Is there a complete gap above band 1 of a rectangular lattice with plane group p2mm?

An atom in the infinite continuum has H = −∇² + V with

V = −0.8 cos y + 0.5 cos x + 0.6 cos x cos y.

The coordinates are the phases bᵢ·r of the cell's reciprocal basis, so ∇² = ∂x² + 0.5∂y², with energies in units of ħ²b₁²/2m. Reciprocal vectors G = (h, j) have integer entries, and |G|² = h² + 0.5j². Bound Δ = min E₂(k) − max E₁(k), over the whole Brillouin zone of the primitive cell.

Bounds are rounded outwards (lower ones down, upper ones up), and squared distances are rounded up. Percentages and bounds on Δ come from the printed numbers, unless marked “before rounding” or “by slope”.

Term by term, V ≥ v = −(0.8×1 + 0.5×1 + 0.6×1) = −1.9. Treated as separate oscillators (uncertified), the wells give Δ ≈ 1.2.

well at (in units of π) | per primitive cell | V | curvatures κ | quanta √(2κ) | lowest level
(1, 0) | 1 | −1.90 | 0.700, 1.10 | 1.18, 1.48 | −0.57

Symmetry and time reversal leave 1/4 of the zone, a quadrilateral with corners Γ = (0, 0), Y = (0, 1/2), X = (1/2, 0) and S = (1/2, 1/2), where |k|² ≤ 3/8. Plane waves up to a cutoff give upper bounds. On the rest H(k) ≥ d(G) = (|G| − |k|max)² − 1.9. If every d exceeds 0.3, subtracting Σ V|G⟩⟨G|V/(d − 0.3) over them (Schur) gives a lower matrix, whose levels below 0.3 are lower bounds at every k. Where a coarse search puts the edges, the two matrices give:

G² up to | waves | least d | E₁ at S | E₂ at Y
2 | 11 | (√3 − 0.612)² − 1.9 ≈ −0.6 | ≤ −0.604, no lower bound | ≤ 0.227, no lower bound
5.5 | 27 | (√6 − 0.612)² − 1.9 ≈ 1.5 | [−0.717, −0.693] | [0.1419, 0.1511]
11 | 51 | (√12 − 0.612)² − 1.9 ≈ 6.2 | [−0.700308, −0.700282] | [0.148755, 0.148783]

With 51 waves, the symmetry points and corners show that Δ ≤ 0.149 + 0.701 = 0.85:

k | levels for V = 0 | E₁ | E₂
Γ | 0, 1/2 (×2) | [−0.737, −0.736] | [0.197, 0.198]
Y | 1/8 (×2) | [−0.735, −0.734] | [0.148, 0.149]
X | 1/4 (×2) | [−0.702, −0.701] | [0.183, 0.184]
S | 3/8 (×4) | [−0.701, −0.700] | [0.193, 0.194]

In between, use that H(k) − |k|² is affine in k. Cut the domain into six cells and freeze the lowest state of each centre. Its energy is at least E₁ and convex in k, so the corners prove E₁ ≤ −0.659:

corners | top Ritz value there
Γ, Y, (1/4, 1/4) | −0.700, −0.697, −0.697
Γ, (1/4, 0), (1/4, 1/4) | −0.712, −0.710, −0.699
(1/4, 0), X, (1/4, 1/4) | −0.709, −0.663, −0.697
(1/4, 1/4), Y, (1/4, 1/2) | −0.698, −0.709, −0.708
(1/4, 1/4), (1/4, 1/2), S | −0.697, −0.707, −0.661
(1/4, 1/4), X, S | −0.685, −0.661, −0.659

For E₂, cut the domain afresh, and in each cell add to the lower matrix a large multiple of the projector on the centre's lowest state. That has rank one, so the least eigenvalue μ is still at most E₂. For any point c, μ − |k − c|² is concave in k, so its least value at the corners bounds the whole cell. With rounded entries this gives E₂ ≥ 0.106:

corners | μ there | c | squared distance to c | least difference
Γ, Y, (1/4, 1/4) | 0.168, 0.118, 0.201 | (0, 0.35) | 0.062, 0.012, 0.068 | 0.106
Γ, (1/4, 0), (1/4, 1/4) | 0.194, 0.221, 0.187 | (0.13, 0.13) | 0.026, 0.023, 0.022 | 0.165
(1/4, 0), X, (1/4, 1/4) | 0.221, 0.149, 0.188 | (0.43, 0.07) | 0.035, 0.008, 0.049 | 0.139
(1/4, 1/4), Y, (1/4, 1/2) | 0.187, 0.145, 0.177 | (0.07, 0.43) | 0.049, 0.008, 0.035 | 0.137
(1/4, 1/4), (1/4, 1/2), S | 0.186, 0.177, 0.158 | (0.41, 0.41) | 0.039, 0.030, 0.013 | 0.145
(1/4, 1/4), X, S | 0.201, 0.170, 0.171 | (0.5, 0.25) | 0.063, 0.032, 0.032 | 0.138

Conversely, E₁ ≥ −0.700308 at S and E₂ ≤ 0.148783 at Y, so Δ ≤ 0.849091. The slack is the distance to that, as a share of its size. Now bisect the worst cell repeatedly, each half keeping its parent's bound if that is better. Here the corner values and distances aren't rounded. For comparison, the last column uses only that √(E + 1.9) has slope at most 1 in k, with at least as many cells.

cells | max E₁ ≤ | min E₂ ≥ | Δ ≥ | slack | time | Δ ≥, by slope
2 + 2 | −0.571 | 0.016 | 0.587 | 31% | 10 ms | −0.905
6 + 6 | −0.659 | 0.107 | 0.766 | 9.8% | 41 ms | −0.112
24 + 24 | −0.6951 | 0.1486 | 0.8437 | 0.63% | 0.2 s | 0.362
100 + 24 | −0.70012 | 0.14862 | 0.84874 | 0.041% | 0.4 s | 0.625

So 0.84874 ≤ Δ ≤ 0.849091, and the gap is complete. Before rounding, the cutoff's uncertainty in the two levels behind the upper bound makes up 15% of this interval. Discarding the cells whose bounds rule them out puts the minimum within 0.032 of Y, up to symmetry. The oscillator estimate is about 1.4 times the gap.

The same proof at other depths gives:

V scaled by | max E₁ | min E₂ | Δ
0.25 | [0.152, 0.154] | [0.209, 0.210] | [0.055, 0.058]
0.5 | [−0.107, −0.104] | [0.252, 0.253] | [0.356, 0.360]
0.75 | [−0.394, −0.390] | [0.234, 0.236] | [0.624, 0.630]
1 | [−0.700308, −0.70012] | [0.14862, 0.148783] | [0.84874, 0.849091]